Stability against breakup of charges (+2, −1, −1, −1) of masses (∞, 2, 1.5, 1) in a plane

Four point charges move in a continuous plane, with H = Σ pᵢ²/2mᵢ + Σᵢ<ⱼ qᵢqⱼ/rᵢⱼ and ħ = 1. Particles 1 to 4 have charges +2, −1, −1, −1 and masses ∞, 2, 1.5, 1. E is the bottom of the spectrum. Labels such as 12 name groups of particles. Is there a bound state, and by how much?

All bounds are rounded outwards (lower ones down, upper ones up). Percentages come from the printed numbers and, except the first trial function's, are rounded down.

By the HVZ theorem the continuum starts at the lowest breakup into two fragments. A trial energy proves binding only against lower bounds on those. A fragment with no attraction counts as 0, and a pair with attraction −g/r and ν = 1/mᵢ + 1/mⱼ has −2g²/ν. Triples are bounded below by a verified local energy (Barta) or by their pairs. Upper bounds come from Gaussians or from their own breakups. Rounded outwards:
12: g = 2, ν = 0.5, energy −16
13: g = 2, ν = 2/3, energy −12
14: g = 2, ν = 1, energy −8
123: [−21.1152, −21.0321], at least 31% below its pair 12
124: [−18.8517, −18.7799], at least 17% below its pair 12
134: [−15.3322, −15.1631], at least 26% below its pair 13

The breakups are:
fragments | their charges | energy
123 + 4 | 0, −1 | [−21.1152, −21.0321]
124 + 3 | 0, −1 | [−18.8517, −18.7799]
12 + 34 | +1, −2 | −16
134 + 2 | 0, −1 | [−15.3322, −15.1631]
13 + 24 | +1, −2 | −12
14 + 23 | +1, −2 | −8
234 + 1 | −3, +2 | 0
The lowest is 123 + 4.

A first trial function is exp(−Σ aᵢⱼrᵢⱼ²), with a₁₂ = 23, a₁₃ = 5.9, a₁₄ = 0.042 and the rest zero. Its kinetic energy is Σaν ≈ (23 × 0.5 + 5.9 × 2/3 + 0.042 × 1) ≈ 15.48. Each ⟨1/r⟩ is √(2π/Ω), where Ω is the pair's resistance in a network of conductances aᵢⱼ: Ω₁₂ = 0.04348, Ω₁₃ = 0.1695, Ω₁₄ = 23.81, Ω₂₃ = 0.2130, Ω₂₄ = 23.85, Ω₃₄ = 23.98. The potential energy is −2 × 12.02 − 2 × 6.088 − 2 × 0.5137 + 5.431 + 0.5133 + 0.5119 ≈ −30.79. The total, about −15.31, is 27% short of −21.1152.

Sums of such Gaussians, with every aᵢⱼ locally optimized as a random search adds terms, under a growing cap on their widths, give in ball arithmetic the upper bounds U. Margins are relative, and rounded down.
Gaussians | U | margin below −21.1152 | below −21.0321 (no proof) | seconds
1 | −15.39 | −27.2% | −26.9% | 0.1
3 | −19.49 | −7.70% | −7.34% | 0.3
8 | −20.75 | −1.73% | −1.35% | 0.8
20 | −21.0039 | −0.528% | −0.135% | 1.8
60 | −21.0669 | −0.229% | 0.165% | 3.9
200 | −21.0862 | −0.138% | 0.257% | 15

The best U is 0.054 below the fragments' own upper bound, but two upper bounds prove nothing. Binding stays unproved until 123 + 4 can be shown to lie above −21.0862. A separate splitting of H into triples gives E ≥ −21.611, so the binding energy is at most 0.579.

In the last trial state (⟨1/r⟩ is rounded so as to raise the energy, and ⟨r⟩ is uncertified):
pairs | qᵢqⱼ | ⟨1/r⟩ | ⟨r⟩ | ⟨r⟩ of the pair alone
12 | −2 | 14.469 | 0.145 | 0.125
13 | −2 | 9.1390 | 0.240 | 0.167
14 | −2 | 1.6780 | 1.81 | 0.250
23 | +1 | 5.7259 | 0.302 | –
24 | +1 | 1.4189 | 1.82 | –
34 | +1 | 1.2562 | 1.85 | –